The first gap of a non-separable two-dimensional optical lattice, without searching the zone

An atom in the infinite continuum has H = −(∂x² + 0.75∂y²) + V, of period 2π in each coordinate, with

V = −0.4 C₁ − 0.5 C₂ − 0.1 C₃ − 0.2 C₄ + 0.2 C₅ + 0.2 C₆
C₁ = cos x
C₂ = cos y
C₃ = cos 2x
C₄ = cos x cos y
C₅ = cos 2y
C₆ = cos x cos 2y

All quantities are dimensionless, and Eₙ(k) is the nth Bloch level. Bound Δ = min E₂(k) − max E₁(k).

Bounds are rounded outwards (lower ones down, upper ones up). Percentages and bounds on Δ come from the printed numbers.

First compare with separable potentials. For factors in [−1, 1], a product falls short of 1 by at most the sum of their shortfalls, and is at most the mean of their squares. Both bounds are exact at the origin:

−1 + cos x + cos y ≤ C₄ ≤ 1/2 + (1/4) cos 2x + (1/4) cos 2y
−1 + cos x + cos 2y ≤ C₆ ≤ 1/2 + (1/4) cos 2x + (1/4) cos 4y
V ≥ V₋ = −0.3 − 0.2 cos x − 0.15 cos 2x − 0.5 cos y + 0.35 cos 2y
V ≤ V₊ = 0.3 − 0.6 cos x − 0.05 cos 2x − 0.7 cos y + 0.2 cos 2y + 0.05 cos 4y

Their bands are sums of one-dimensional bands, whose edges are periodic or antiperiodic levels. Leaving out the constants:

axis | V₋: band 1 starts above | V₋: band 2 starts above | V₊: band 1 ends below
x | −0.025 | 0.348 | −0.095
y | −0.129 | 0.304 | −0.196

So E₁ ≤ 0.3 − 0.095 − 0.196 = 0.009 and, exciting along x, E₂ ≥ −0.3 + 0.348 − 0.129 = −0.081. These bounds overlap, so they don't decide whether there is a gap.

Next put walls at x, y = ±π. Every Bloch state is allowed by free (Neumann) walls, and every state within hard (Dirichlet) walls obeys any Bloch condition. So at all k, E₂ is at least the second free level N₂, and E₁ at most the first hard level D₁. The box's states separate by parity. Term by term V ≥ −(0.4×1 + 0.5×1 + 0.1×1 + 0.2×1 + 0.2×1 + 0.2×1) = −1.6, and subdividing the cell proves V ≥ v = −1.06.

The factor cosⁿ(x/2) vanishes on the walls, and has ⟨−∂x²⟩ = n²/(8n − 4) and ⟨cos hx⟩ = n!²/[(n − h)!(n + h)!]. The product with n = 2 and 1 has kinetic energy 1/3 + 3/16, and ⟨C₁⟩ = 2/3, ⟨C₂⟩ = 1/2, ⟨C₃⟩ = 1/6, ⟨C₄⟩ = 1/3, ⟨C₅⟩ = 0 and ⟨C₆⟩ = 0. So D₁ ≤ −0.079.

N₂ is the least of the second all-even free level and the other parities' lowest ones. To see how one is bounded, take the lowest that is odd only in y.

function | kinetic energy t | mean square
f₁ = sin(y/2) | 0.1875 | 1/2
f₂ = cos x sin(y/2) | 1.1875 | 1/4
f₃ = sin(3y/2) | 1.6875 | 1/2
f₄ = cos x sin(3y/2) | 2.6875 | 1/4
f₅ = cos 2x sin(y/2) | 4.1875 | 1/4
f₆ = sin(5y/2) | 4.6875 | 1/2
f₇ = cos 2x sin(3y/2) | 5.6875 | 1/4
f₈ = cos x sin(5y/2) | 5.6875 | 1/4
f₉ = sin(7y/2) | 9.1875 | 1/2
f₁₀ = cos x sin(7y/2) | 10.1875 | 1/4

C₁f₁ = f₂
C₂f₁ = −(1/2) f₁ + (1/2) f₃
C₃f₁ = f₅
C₄f₁ = −(1/2) f₂ + (1/2) f₄
C₅f₁ = −(1/2) f₃ + (1/2) f₆
C₆f₁ = −(1/2) f₄ + (1/2) f₈
Vf₁ = 0.25 f₁ − 0.3 f₂ − 0.35 f₃ − 0.2 f₄ − 0.1 f₅ + 0.1 f₆ + 0.1 f₈
C₁f₃ = f₄
C₂f₃ = (1/2) f₁ + (1/2) f₆
C₃f₃ = f₇
C₄f₃ = (1/2) f₂ + (1/2) f₈
C₅f₃ = −(1/2) f₁ + (1/2) f₉
C₆f₃ = −(1/2) f₂ + (1/2) f₁₀
Vf₃ = −0.35 f₁ − 0.2 f₂ − 0.4 f₄ − 0.25 f₆ − 0.1 f₇ − 0.1 f₈ + 0.1 f₉ + 0.1 f₁₀

Orthogonal to f₁ and f₃, H ≥ t + v ≥ 1.1875 − 1.06 = 0.1275. So E = −0.05 is a lower bound if the Schur complement of H − E on f₁ and f₃ is nonnegative. Each other function lowers that by at most the product of its couplings over t + v − E, which leaves 1/2 × [[a, b], [b, c]], with
a = 0.4875 − 0.045/0.1775 − 0.02/1.6775 − 0.005/3.1775 − 0.01/3.6775 − 0.005/4.6775 ≥ 0.216
c = 1.7375 − 0.02/0.1775 − 0.08/1.6775 − 0.0625/3.6775 − 0.01/4.6775 − 0.01/8.1775 − 0.005/9.1775 ≥ 1.556
|b| = |−0.35 − 0.03/0.1775 − 0.04/1.6775 + 0.025/3.6775 + 0.005/4.6775| ≤ 0.535
As a > 0 and ac ≥ b², this level is at least −0.05. That is above the −0.081 from V₋.

In large bases of sines and cosines, Ritz's method and a Schur complement, with V ≥ −1.06 on the omitted functions, give:

walls | first function | its energy | lowest level | second level
free | 1 | 0 | [−0.247, −0.246] | [0.864, 0.865]
free | sin(y/2) | 0.4375 | [0.25257, 0.25258] | –
free | sin(x/2) | 0.45 | [0.338, 0.339] | –
free | sin(x/2) sin(y/2) | 0.8375 | [0.775, 0.776] | –
hard | cos(x/2) cos(y/2) | −0.0625 | [−0.11939, −0.11938] | –

So N₂ ≥ 0.25257, from the sin(y/2) level, D₁ ≤ −0.11938, and Δ ≥ 0.37195. Conversely, E₂ ≤ 0.25258 at k = (0, 1/2) and E₁ ≥ −0.11939 at (1/2, 1/2), so Δ ≤ 0.37197. Reflected in the walls, a box's states are Bloch states, and here the walls lose nothing within the precision. Smaller bases, with at least one function for each level, fall short of that upper bound on Δ as follows.

kinetic energy up to | free functions | N₂ ≥ | D₁ ≤ | Δ ≥ | relative shortfall | time
1 | 7 | −0.04 | −0.06 | 0.02 | 95% | 15 ms
2.5 | 13 | 0.225 | −0.113 | 0.338 | 9.1% | 18 ms
5 | 24 | 0.2522 | −0.1176 | 0.3698 | 0.58% | 9 ms
10 | 44 | 0.25255 | −0.11935 | 0.37190 | 0.019% | 11 ms
20 | 82 | 0.25257 | −0.11938 | 0.37195 | 0.0054% | 12 ms

Moving one pair of walls to 0 and 2π gives N₂ ≥ −0.162 and D₁ ≤ 0.401 for x; N₂ ≥ −0.201 and D₁ ≤ 0.353 for y. Each of these fails to separate the bands.